Energy bounds for the spin-1 transverse-field Ising chain with bonds from the substitution A → AB, B → BAA

An infinite chain has spins Sₙ of length 1 (ħ = 1). A bond of type A adds −SˣₙSˣₙ₊₁ to H, and one of type B adds −0.5 SˣₙSˣₙ₊₁. Each site adds −Sᶻₙ. The letters are those of the infinite word that A → AB, B → BAA generates. Bound the ground-state energy per site, e.

Bounds are rounded outwards (lower ones down, upper ones up). Gaps come from the printed bounds.

The word begins ABBAABAAABABBAAABABABBAA. The letter counts transform by [[1, 2], [1, 1]], with leading eigenvalue 1 + √2, so A and B have frequencies 2 − √2 and −1 + √2. Counting longer words in the substituted ones gives theirs likewise. Share each term equally among the windows of three spins that hold it. H is the sum of the windows' operators, so e is at least the mean of their lowest levels.

bonds | frequency | operator | lowest level
AA | (2 − √2)/2 | −0.5 Sˣ₁Sˣ₂ − 0.5 Sˣ₂Sˣ₃ − (1/3) Sᶻ₁ − (1/3) Sᶻ₂ − (1/3) Sᶻ₃ | −1.2896
AB | (2 − √2)/2 | −0.5 Sˣ₁Sˣ₂ − 0.25 Sˣ₂Sˣ₃ − (1/3) Sᶻ₁ − (1/3) Sᶻ₂ − (1/3) Sᶻ₃ | −1.1552
BA | (2 − √2)/2 | −0.25 Sˣ₁Sˣ₂ − 0.5 Sˣ₂Sˣ₃ − (1/3) Sᶻ₁ − (1/3) Sᶻ₂ − (1/3) Sᶻ₃ | −1.1552
BB | (−4 + 3√2)/2 | −0.25 Sˣ₁Sˣ₂ − 0.25 Sˣ₂Sˣ₃ − (1/3) Sᶻ₁ − (1/3) Sᶻ₂ − (1/3) Sᶻ₃ | −1.0547

So e ≥ −1.1824.

From above, cut the chain into blocks in symmetrized ground states, so that cut bonds average to zero. For example, open blocks have ground energies −2.136 for A, −2.032 for B, −4.538 for AAA, −4.375 for AAB, −4.338 for ABA, −4.218 for ABB and −4.227 for BAB. Optimized cuts give e ≤ −1.057 for blocks of up to 2 spins, −1.104 for 4, −1.111 for 6, −1.117 for 8 and −1.120 for 10. With up to six, the main blocks are AAABA (30% of the spins), BAAAB (18%) and ABBAA (12%). After 8 substitutions A and B become blocks of 985 and 1393 spins that tile the chain with the frequencies of A and B. On them, matrix-product states of bond dimension 16 have energies of at most −1113.95 and −1575.73, so the mean energy over the mean length gives e ≤ −1.131.

In the optimized lower bounds below, each window may pass to the next any operator on their common spins, which can beat the shares printed above. A gap is the distance to −1.131, as a fraction of |e| ≈ 1.131.

spins | words | equal shares | gap | optimized | gap | time
3 | 4 | −1.1824 | 4.5% | −1.160 | 2.6% | 0.1 s
4 | 7 | −1.171 | 3.5% | −1.146 | 1.3% | 0.9 s

Hence −1.146 ≤ e ≤ −1.131. The lower bound comes from the optimized windows of four spins in this table, by a separate certificate that is not printed.